Order of two Bloch levels at k = (1/2, −1/2) in an oblique lattice with plane group p2

A particle in the infinite continuum has H = −∇² + V, with

V = 0.4 C₁ + 0.4 C₂
C₁ = cos x
C₂ = cos y

The coordinates are the phases bᵢ·r of the cell's reciprocal basis, so ∇² = ∂x² + 0.5∂x∂y + 2∂y², with energies in units of ħ²b₁²/2m. Reciprocal vectors G = (h, j) have integer entries, and |G|² = h² + 0.5hj + 2j².

At Bloch vector k = (1/2, −1/2), sector A is even under (x, y) → (−x, −y). Sector B is odd under (−x, −y). Bound their lowest levels, E_A and E_B, and Δ = E_B − E_A.

Bounds are rounded outwards (lower ones down, upper ones up). Percentages and bounds on Δ come from the printed numbers.

Term by term, V ≥ v = −(0.4×1 + 0.4×1) = −0.8.

Sector A has symmetrized waves of kinetic energy 0.625, 0.875, 2.375, …, of which six are needed.

function | kinetic energy t | mean square
f₁ = cos(x/2 − y/2) | 0.625 | 1/2
f₂ = cos(x/2 + y/2) | 0.875 | 1/2
f₃ = cos(3x/2 − y/2) | 2.375 | 1/2
f₄ = cos(3x/2 + y/2) | 3.125 | 1/2
f₅ = cos(x/2 − 3y/2) | 4.375 | 1/2
f₆ = cos(x/2 + 3y/2) | 5.125 | 1/2

C₁f₁ = (1/2) f₂ + (1/2) f₃
C₂f₁ = (1/2) f₂ + (1/2) f₅
Vf₁ = 0.4 f₂ + 0.2 f₃ + 0.2 f₅
C₁f₂ = (1/2) f₁ + (1/2) f₄
C₂f₂ = (1/2) f₁ + (1/2) f₆
Vf₂ = 0.4 f₁ + 0.2 f₄ + 0.2 f₆

So f₁ has energy θ = 0.625, and squared couplings (after normalization) w₂ = 0.4² = 0.16, w₃ = 0.2² = 0.04 and w₅ = 0.2² = 0.04. Orthogonal to f₁ and f₂, H ≥ t + v ≥ 2.375 − 0.8 = 1.575. So E = 0.292 is a lower bound if the Schur complement of H − E on f₁ and f₂ is nonnegative. Each other function lowers that by at most the product of its couplings over t + v − E, which leaves 1/2 × [[a, b], [b, c]], with
a = 0.333 − 0.04/1.283 − 0.04/3.283 ≥ 0.2896
c = 0.583 − 0.04/2.033 − 0.04/4.033 ≥ 0.5534
b = 0.4
As a > 0 and ac ≥ b², E_A ≥ 0.292. From above, f₁ + u f₂ has energy (0.625 + 0.8 u + 0.875 u²)/(1 + u²), and u = −0.74 gives E_A ≤ 0.331.

Sector B starts at t = 0.625, 0.875, 2.375, …, of which seven are needed.

function | t | mean square
g₁ = sin(x/2 − y/2) | 0.625 | 1/2
g₂ = sin(x/2 + y/2) | 0.875 | 1/2
g₃ = sin(3x/2 − y/2) | 2.375 | 1/2
g₄ = sin(3x/2 + y/2) | 3.125 | 1/2
g₅ = sin(x/2 − 3y/2) | 4.375 | 1/2
g₆ = sin(3x/2 − 3y/2) | 5.625 | 1/2
g₇ = sin(5x/2 − y/2) | 6.125 | 1/2

C₁g₁ = −(1/2) g₂ + (1/2) g₃
C₂g₁ = (1/2) g₂ + (1/2) g₅
Vg₁ = 0.2 g₃ + 0.2 g₅
C₁g₃ = (1/2) g₁ + (1/2) g₇
C₂g₃ = (1/2) g₄ + (1/2) g₆
Vg₃ = 0.2 g₁ + 0.2 g₄ + 0.2 g₆ + 0.2 g₇

Here θ = 0.625, and w₃ = 0.2² = 0.04 and w₅ = 0.2² = 0.04. Keeping g₁ and g₃, with E = 0.074 below 0.875 − 0.8:
a = 0.551 − 0.04/3.501 ≥ 0.5395
c = 2.301 − 0.04/2.251 − 0.04/4.751 − 0.04/5.251 ≥ 2.2671
b = 0.2
As a > 0 and ac ≥ b², E_B ≥ 0.074. From above, g₁ + u g₃ has energy (0.625 + 0.4 u + 2.375 u²)/(1 + u²), and u = −0.11 gives E_B ≤ 0.603.

So far −0.257 ≤ Δ ≤ 0.311, which leaves the order open. Now let P project on a sector's n functions of least kinetic energy, listed above or not. Ritz's upper bound ignores the rest. Schur's lower bound keeps the couplings to them, but lowers V to −0.8 among them. Aronszajn's lowers W = V + 0.8 ≥ 0 to WP(PWP)⁻¹PW, and also bounds the second level, which Temple's inequality needs.

sector | n | Ritz (upper) | Schur | Aronszajn | Temple | (upper − best lower)/splitting | time
A | 1 | 0.63 | −0.15 | 0.01 | −0.67 | 214% | 3 ms
A | 3 | 0.319 | 0.297 | 0.299 | 0.247 | 6.9% | 3 ms
A | 7 | 0.30218 | 0.30206 | 0.30206 | 0.30136 | 0.041% | 3 ms
A | 16 | 0.30207528 | 0.30207525 | 0.30207525 | 0.30207486 | 1.0×10⁻⁵% | 4 ms
B | 1 | 0.63 | 0.07 | 0.07 | no bound | 194% | 3 ms
B | 3 | 0.603 | 0.588 | 0.588 | 0.428 | 5.2% | 3 ms
B | 7 | 0.59155 | 0.59142 | 0.59142 | 0.58907 | 0.045% | 3 ms
B | 16 | 0.59144197 | 0.59144195 | 0.59144195 | 0.59144174 | 6.9×10⁻⁶% | 4 ms

Hence 0.28936667 ≤ Δ ≤ 0.28936672, and A is lower. Among all the levels at this k (uncertified), E_A is band 1 and E_B is band 2.

First-order perturbation theory gives Δ = 0, missing the splitting. Second order gives 0.625 − 0.16/0.25 − 0.04/1.75 − 0.04/3.75 ≈ −0.048524 for A, which is provably too low, by about 121% of |Δ|. For B it gives 0.625 − 0.04/1.75 − 0.04/3.75 ≈ 0.591476, which is provably too high, by about 0.012% of |Δ|.

Against E_A ≈ 0.3020753, at n = 7 the Ritz value, 0.3021735, is 0.0000982 too high and the Schur bound, 0.3020641, is 0.0000112 too low. The omitted part of the state has mean kinetic energy 7.0 and mean potential −0.15 (uncertified), where the bound assumes −0.8. Giving every omitted function the least of their kinetic energies, 6.125, makes the Schur bound 0.3020386, which multiplies its error by 3.3.